A ladder of bounds on the lowest ¹Σ⁺, ³Σ⁺ and ³Π levels of two electrons on charges 3/2 and 3/4 at R = 2 bohr

Two electrons move in the continuum around fixed point charges: X(1) and X(2) are a distance R apart, where R = 2. In atomic units Ĥ = h₁ + h₂ + 1/r₁₂, with h = −∇²/2 − (3/2)/r_X(1) − (3/4)/r_X(2). Energies omit the Coulomb energy among the centres, (9/8)/2 = 0.5625. The point group is C∞v, of whose rotations about the z axis only multiples of 45° are used to sort the states. In each of the sectors ¹Σ⁺ (totally symmetric), ³Σ⁺ and ³Π (transforming like x), the levels are E₀ ≤ E₁ ≤ …, with each multiplet counted once. Enclose E₀.

Bounds are rounded outwards (lower ones and ρ down, upper ones up). Percentage gaps come from the printed numbers.

The simplest bound unites the centres. With the hydrogen-like g_A = −∇²/2 − 2.25/r_A, h = (2/3)g_X(1) + (1/3)g_X(2), so dropping the repulsion and filling each g's shells gives at least −5.0625 for singlets (1s²) and −3.1640625 for triplets (1s 2s). The states of h below −0.125 are counted by the eigenvalues above 1 of its Birman–Schwinger kernel. Expanding that in 1300 Sturmians, with a bound on the rest, shows that eigenvalue number 31 is at most 0.925, so there are only 30: 10×σ + 6×π + 3×δ + φ. Gaussian orbitals |i⟩ approximate those, and 7×σ + 3×π + δ more allow for correlation. Bounds on their residuals prove h ≥ Σ eᵢ|i⟩⟨i| − 0.125(1 − P), where P projects on all 45. These are the main ones used below, with their radius about the centre of charge, their mean inverse distance from each kind of centre (which shows where they sit) and their e:

orbital | √⟨r²⟩ | ⟨1/r_X(1)⟩ | ⟨1/r_X(2)⟩ | e
1σ | 1.26 | 1.47 | 0.56 | −1.5164
2σ | 2.17 | 0.59 | 0.90 | −0.7811
1π | 2.87 | 0.45 | 0.39 | −0.5404
3σ | 3.81 | 0.42 | 0.28 | −0.4710
4σ | 5.5 | 0.25 | 0.31 | −0.3109
5σ | 4.6 | 0.28 | 0.30 | −0.3017
2π | 4.9 | 0.26 | 0.26 | −0.2868
3π | 6.6 | 0.22 | 0.20 | −0.2535
4π | 9.9 | 0.14 | 0.14 | −0.1604

¹Σ⁺ has 17·18/2 (σ⊗σ) + 9·10/2 (π⊗π) + 4·5/2 (δ⊗δ) + 1·2/2 (φ⊗φ) = 209 configurations. ³Σ⁺ has 17·16/2 (σ⊗σ) + 9·8/2 (π⊗π) + 4·3/2 (δ⊗δ) = 178 configurations. ³Π has 17·9 (σ⊗π) + 9·4 (π⊗δ) + 4·1 (δ⊗φ) = 193 configurations. Without repulsion a configuration has its bare energy, the sum of its e. A state with an electron outside P is only known to lie above −1.5164 − 0.125 = −1.6414, a ceiling on every bound from these orbitals. Bazley's projection restores part of the repulsion: by Cauchy–Schwarz, 1/r₁₂ is at least the operator that is (Q r₁₂ Q)⁻¹ on a set Q of configurations and 0 elsewhere, so that replacement lowers every level.

Alone in Q, a configuration is lifted by 1/⟨r₁₂⟩, which is less than its true ⟨1/r₁₂⟩, while the others stay at their bare energies. The lowest few are:

sector | configuration | bare | ⟨r₁₂⟩ | bare + 1/⟨r₁₂⟩ | ⟨1/r₁₂⟩
¹Σ⁺ | (1σ)² | −1.5164 − 1.5164 = −3.0328 | 1.479 | −2.36 | 0.921
¹Σ⁺ | 1σ 2σ | −1.5164 − 0.7811 = −2.2975 | 2.284 | −1.86 | 0.605
¹Σ⁺ | 1σ 3σ | −1.5164 − 0.4710 = −1.9874 | 3.521 | −1.70 | 0.397
¹Σ⁺ | 1σ 4σ | −1.5164 − 0.3109 = −1.8273 | 5.404 | −1.64 | 0.247
³Σ⁺ | 1σ 2σ | −1.5164 − 0.7811 = −2.2975 | 2.671 | −1.92 | 0.433
³Σ⁺ | 1σ 3σ | −1.5164 − 0.4710 = −1.9874 | 3.605 | −1.71 | 0.327
³Σ⁺ | 1σ 4σ | −1.5164 − 0.3109 = −1.8273 | 5.425 | −1.64 | 0.223
³Σ⁺ | 1σ 5σ | −1.5164 − 0.3017 = −1.8181 | 4.471 | −1.59 | 0.271
³Π | 1σ 1π | −1.5164 − 0.5404 = −2.0568 | 2.989 | −1.72 | 0.398
³Π | 1σ 2π | −1.5164 − 0.2868 = −1.8032 | 4.768 | −1.59 | 0.250
³Π | 1σ 3π | −1.5164 − 0.2535 = −1.7699 | 6.270 | −1.61 | 0.202
³Π | 1σ 4π | −1.5164 − 0.1604 = −1.6768 | 9.324 | −1.57 | 0.140

With Q made of all configurations of the lowest orbitals (13 s in all), each sector's first two levels are bounded as follows:

orbitals | size of Q in ¹Σ⁺ | E₀ ≥ | E₁ ≥ | size of Q in ³Σ⁺ | E₀ ≥ | E₁ ≥ | size of Q in ³Π | E₀ ≥ | E₁ ≥
1 | 1 | −2.3565 | −2.2975 | 0 | −2.2975 | −1.9874 | 0 | −2.0568 | −1.8032
2 | 3 | −2.3501 | −1.9874 | 1 | −1.9874 | −1.9231 | 0 | −2.0568 | −1.8032
4 | 4 | −2.3471 | −1.9874 | 1 | −1.9874 | −1.9231 | 2 | −1.8032 | −1.7699
5 | 7 | −2.3376 | −1.8295 | 3 | −1.9201 | −1.8273 | 3 | −1.8032 | −1.7699
7 | 16 | −2.3360 | −1.8283 | 10 | −1.9164 | −1.7457 | 5 | −1.8032 | −1.7699
13 | 22 | −2.3347 | −1.8273 | 13 | −1.9160 | −1.7457 | 18 | −1.7227 | −1.6768
17 | 52 | −2.3318 | −1.8257 | 39 | −1.9141 | −1.7100 | 30 | −1.7225 | −1.6768
30 | 83 | −2.3303 | −1.8253 | 63 | −1.9137 | −1.7096 | 81 | −1.7217 | ceiling
37 | 134 | −2.3182 | −1.8159 | 109 | −1.9077 | −1.7070 | 131 | −1.7191 | ceiling
45 | 209 | −2.2804 | −1.7979 | 178 | −1.8976 | −1.7041 | 193 | −1.7148 | ceiling

For a normalized ψ of K symmetrized correlated Gaussians, λ = ⟨Ĥ⟩ is an upper bound and r = (Ĥ − λ)ψ is the residual. If λ < ρ ≤ E₁, then (Ĥ − E₀)(Ĥ − ρ) ≥ 0, which gives Temple's E₀ ≥ λ − ‖r‖²/(ρ − λ). Even with half its kinetic energy, h is certified to stay above −2.7. So with T the electrons' kinetic energy and any s > 0, Ĥ + c ≥ (T + s)/2 for c = 5.4 + s/2. Dividing the product by Ĥ + c discounts the residual's short wavelengths, and gives the weighted bound E₀ ≥ λ − μ(ρ + c)/(ρ − λ) for a certified μ ≥ 2⟨r|(T + s)⁻¹|r⟩. Both norms are rounded up far enough to cover the rounding of λ.

¹Σ⁺ has ρ = −1.798, s = 2 and c = 6.4:

K | λ | ‖r‖² | μ | Temple's bound | weighted bound | seconds
4 | −2.227 | 1.44 | 0.0542 | −5.59 | −2.809 | 0.08
8 | −2.247 | 1.06 | 0.0201 | −4.61 | −2.454 | 0.2
16 | −2.2554 | 0.487 | 0.00356 | −3.33 | −2.2913 | 0.3
32 | −2.25685 | 0.261 | 0.000508 | −2.826 | −2.26195 | 0.7
64 | −2.257054 | 0.0785 | 4.02×10⁻⁵ | −2.429 | −2.257458 | 1.6
128 | −2.2570695 | 0.0315 | 3.24×10⁻⁶ | −2.3257 | −2.2571020 | 4.6
256 | −2.25707065 | 0.0188 | 3.82×10⁻⁷ | −2.2981 | −2.25707448 | 19

In the last row ρ − λ = 0.45907065, so the weighted bound subtracts 3.82×10⁻⁷·4.602/0.45907065 ≤ 0.00000383.

³Σ⁺ has ρ = −1.705, s = 2 and c = 6.4:

K | λ | ‖r‖² | μ | Temple's bound | weighted bound | seconds
4 | −1.852 | 1.28 | 0.0499 | −10.56 | −3.446 | 0.09
8 | −1.883 | 1.02 | 0.0225 | −7.62 | −2.477 | 0.2
16 | −1.8924 | 0.611 | 0.00542 | −5.16 | −2.0282 | 0.4
32 | −1.8947 | 0.258 | 0.000757 | −3.26 | −1.9135 | 0.7
64 | −1.89504 | 0.118 | 8.56×10⁻⁵ | −2.516 | −1.89716 | 1.5
128 | −1.895080 | 0.0355 | 6.00×10⁻⁶ | −2.082 | −1.895229 | 4.5
256 | −1.8950828 | 0.0195 | 8.84×10⁻⁷ | −1.998 | −1.8951047 | 19

In the last row ρ − λ = 0.1900828, so the weighted bound subtracts 8.84×10⁻⁷·4.695/0.1900828 ≤ 0.0000219.

³Π has ρ = −1.642, s = 2 and c = 6.4 (its Gaussians also reach ³Φ, which Bazley's bound puts above −1.6414):

K | λ | ‖r‖² | μ | Temple's bound | weighted bound | seconds
4 | −1.693 | 0.987 | 0.0287 | −21.1 | −4.371 | 0.07
8 | −1.7080 | 0.597 | 0.00808 | −10.76 | −2.2905 | 0.2
16 | −1.7120 | 0.350 | 0.00190 | −6.72 | −1.8412 | 0.4
32 | −1.7129 | 0.128 | 0.000264 | −3.52 | −1.7307 | 0.9
64 | −1.71304 | 0.0549 | 5.61×10⁻⁵ | −2.486 | −1.71680 | 2.6
128 | −1.713066 | 0.0358 | 1.06×10⁻⁵ | −2.217 | −1.713776 | 7.6
256 | −1.713069 | 0.0337 | 5.96×10⁻⁶ | −2.188 | −1.713469 | 21

In the last row ρ − λ = 0.071069, so the weighted bound subtracts 5.96×10⁻⁶·4.758/0.071069 ≤ 0.000400.

Here are the lower bounds together. In brackets is each one's gap to the best upper bound, relative to the ionization energy (the ion's ground energy, from a separate trial function, less this level's upper bound: −1.516 + 2.257 = 0.741 for ¹Σ⁺, −1.516 + 1.895 = 0.379 for ³Σ⁺, −1.516 + 1.713 = 0.197 for ³Π).

method | ¹Σ⁺ | ³Σ⁺ | ³Π
united centres | −5.063 (379%) | −3.165 (335%) | −3.165 (737%)
bare | −3.0328 (105%) | −2.2975 (106%) | −2.0568 (174%)
Bazley, one configuration | −2.3565 (13%) | −1.9874 (24%) | −1.8032 (46%)
Bazley, 45 orbitals | −2.2804 (3.1%) | −1.8976 (0.66%) | −1.7148 (0.88%)
Temple | −2.2981 (5.5%) | −1.998 (27%) | −2.188 (241%)
weighted | −2.25707448 (0.00052%) | −1.8951047 (0.0058%) | −1.713469 (0.20%)
E₀ ∈ | [−2.25707448, −2.25707065] | [−1.8951047, −1.8950828] | [−1.713469, −1.713069]

³Σ⁺ − ¹Σ⁺ is in [0.36196595, 0.36199168], and the first row whose bound on ³Σ⁺ proves that order is "Bazley, one configuration". ³Π − ¹Σ⁺ is in [0.54360165, 0.54400548], and the first row whose bound on ³Π proves that order is "bare". Adding 0.5625 for the centres puts ³Σ⁺ above −1.333, at least 0.073 above separated centres with one 1s electron on a charge 3/2 and one 1s electron on a charge 3/4 (−9/8 − 9/32 = −1.40625). The lowest triplet is ³Σ⁺, as the same methods give ³Π ≥ −1.713469 and at least −1.6414 in every other sector. The last trial functions have these means, which are not bounds (Σ runs over the electrons, and equivalent centres are averaged):

state | kinetic energy | r₁₂ | 1/r₁₂ | Σ1/r_X(1) | Σ1/r_X(2)
¹Σ⁺ | 1.538 | 2.03 | 0.643 | 2.357 | 1.203
³Σ⁺ | 1.625 | 3.14 | 0.369 | 1.932 | 1.323
³Π | 1.270 | 4.26 | 0.282 | 1.749 | 0.858